Order of two Bloch levels at A in a hexagonal lattice with space group P312

A particle in the infinite continuum has H = −∇² + V, with

V = −1.5 C₁ − 0.5 C₂
C₁ = [sin x − sin y − sin(x − y)] cos z
C₂ = cos(2x − y − z) + cos(x − 2y + z) + cos(x + y + z)

The coordinates are the phases bᵢ·r of the cell's reciprocal basis, so ∇² = ∂x² + ∂x∂y + ∂y² + 1.5∂z², with energies in units of ħ²b₁²/2m. Reciprocal vectors G = (h, j, l) have integer entries, and |G|² = h² + hj + j² + 1.5l².

At Bloch vector k = (0, 0, 1/2), sector A is even under (x, y, z) → (−x + y, −x, z) and (−y, −x, −z). Sector B is even under (−x + y, −x, z), and odd under (−x + y, y, −z). Bound their lowest levels, E_A and E_B, and Δ = E_B − E_A.

Bounds are rounded outwards (lower ones down, upper ones up), and each term in a sum's upper bound is rounded up. Percentages, and bounds on Δ for this V, come from the printed numbers.

Term by term V ≥ −(1.5×3 + 0.5×3) = −6, and subdividing the cell proves V ≥ v = −5.4.

Sector A has symmetrized waves of kinetic energy 0.375, 1.375, 1.375, …, of which five are needed.

function | kinetic energy t | mean square
f₁ = cos(z/2) | 0.375 | 1/2
f₂ = [sin x − sin y − sin(x − y)] cos(z/2) | 1.375 | 3/4
f₃ = cos(2x − y − z/2) + cos(x − 2y + z/2) + cos(x + y + z/2) | 3.375 | 3/2
f₄ = [sin x − sin y − sin(x − y)] cos(3z/2) | 4.375 | 3/4
f₅ = cos(2x − y − 3z/2) + cos(x − 2y + 3z/2) + cos(x + y + 3z/2) | 6.375 | 3/2

C₁f₁ = (1/2) f₂ + (1/2) f₄
C₂f₁ = (1/2) f₃ + (1/2) f₅
Vf₁ = −0.75 f₂ − 0.25 f₃ − 0.75 f₄ − 0.25 f₅

So f₁ has energy θ = 0.375, and squared couplings (after normalization) w₂ = 0.75²×(3/2) = 0.84375, w₃ = 0.25²×3 = 0.1875, w₄ = 0.75²×(3/2) = 0.84375 and w₅ = 0.25²×3 = 0.1875. W = V − v is nonnegative with mean 5.4 in f₁, so Cauchy–Schwarz gives W ≥ |Wf₁⟩⟨Wf₁|/⟨f₁, Wf₁⟩ (Aronszajn). This rank-one term lifts the lowest level of −∇² + v from −5.025 to at least E, for any E between that and the next level, −4.025, at which Σ w/(t + v − E) ≤ 5.4²/(E + 5.025) − 5.4. At E = −4.06 the left side is 0.84375/0.035 + 0.1875/2.035 + 0.84375/3.035 + 0.1875/5.035 ≤ 24.108 + 0.093 + 0.279 + 0.038 = 24.518 and the right is at least 24.817, so E_A ≥ −4.06. V averages −0.25 in f₂, so f₁ + u f₂ has energy (0.375 − 2.25 u + 1.6875 u²)/(1 + 1.5 u²), and u = 0.55 gives E_A ≤ −0.24.

Sector B starts at t = 0.375, 1.375, 1.375, …, of which five are needed.

function | t | mean square
g₁ = sin(z/2) | 0.375 | 1/2
g₂ = [sin x − sin y − sin(x − y)] sin(z/2) | 1.375 | 3/4
g₃ = sin(2x − y − z/2) − sin(x − 2y + z/2) − sin(x + y + z/2) | 3.375 | 3/2
g₄ = [sin x − sin y − sin(x − y)] sin(3z/2) | 4.375 | 3/4
g₅ = sin(2x − y − 3z/2) − sin(x − 2y + 3z/2) − sin(x + y + 3z/2) | 6.375 | 3/2

C₁g₁ = −(1/2) g₂ + (1/2) g₄
C₂g₁ = (1/2) g₃ − (1/2) g₅
Vg₁ = 0.75 g₂ − 0.25 g₃ − 0.75 g₄ + 0.25 g₅

Here θ = 0.375, and w₂ = 0.75²×(3/2) = 0.84375, w₃ = 0.25²×3 = 0.1875, w₄ = 0.75²×(3/2) = 0.84375 and w₅ = 0.25²×3 = 0.1875. Now W has mean 5.4, and E = −4.06 lies between −5.025 and −4.025. The sum is 0.84375/0.035 + 0.1875/2.035 + 0.84375/3.035 + 0.1875/5.035 ≤ 24.108 + 0.093 + 0.279 + 0.038 = 24.518, against 5.4²/0.965 − 5.4 ≥ 24.817, so E_B ≥ −4.06. V averages 0.25 in g₂, so g₁ + u g₂ has energy (0.375 + 2.25 u + 2.4375 u²)/(1 + 1.5 u²), and u = −0.43 gives E_B ≤ −0.11.

So far −3.82 ≤ Δ ≤ 3.95, which leaves the order open. Now let P project on a sector's n functions of least kinetic energy, listed above or not. Ritz's upper bound ignores the rest. Schur's lower bound keeps the couplings to them, but lowers V to −5.4 among them. Aronszajn's lowers W = V + 5.4 ≥ 0 to WP(PWP)⁻¹PW, and also bounds the second level, which Temple's inequality needs.

sector | n | Ritz (upper) | Schur | Aronszajn | Temple | (upper − best lower)/splitting | time
A | 1 | 0.38 | −4.23 | −4.06 | no bound | 592% | 4 ms
A | 3 | −0.37 | −2.79 | −2.37 | no bound | 267% | 4 ms
A | 10 | −1.00 | −1.48 | −1.38 | −1.97 | 51% | 5 ms
A | 27 | −1.188 | −1.216 | −1.213 | −1.317 | 3.3% | 6 ms
A | 62 | −1.20599 | −1.20662 | −1.20659 | −1.21221 | 0.080% | 13 ms
A | 141 | −1.2064922 | −1.2064939 | −1.2064939 | −1.2065226 | 0.00023% | 41 ms
B | 1 | 0.38 | −4.23 | −4.06 | no bound | 592% | 4 ms
B | 3 | −0.18 | −2.47 | −2.18 | no bound | 267% | 4 ms
B | 10 | −0.432 | −0.520 | −0.513 | −0.677 | 11% | 5 ms
B | 27 | −0.4552 | −0.4577 | −0.4576 | −0.4697 | 0.32% | 7 ms
B | 62 | −0.456703 | −0.456721 | −0.456721 | −0.456930 | 0.0024% | 12 ms
B | 141 | −0.45671638 | −0.45671642 | −0.45671642 | −0.45671710 | 5.3×10⁻⁶% | 37 ms

Hence 0.74977578 ≤ Δ ≤ 0.74977752, and A is lower. Among all the levels at this k (uncertified), E_A is band 1 and E_B is band 2.

First-order perturbation theory gives Δ = 0, missing the splitting. Second order gives 0.375 − 0.84375/1 − 0.1875/3 − 0.84375/4 − 0.1875/6 ≈ −0.773 for A, which is provably too high, by about 58% of |Δ|. For B it gives 0.375 − 0.84375/1 − 0.1875/3 − 0.84375/4 − 0.1875/6 ≈ −0.773, which is provably too low, by about 42% of |Δ|.

With λV in place of V, second order predicts Δ ≈ 0 at every λ.

λ | certified Δ
−1 | [−0.750, −0.749]
0.25 | [0.0183, 0.0184]
0.5 | [0.145, 0.146]
1 | [0.749, 0.750]
2 | [2.46, 2.47]
4 | [6.55, 6.56]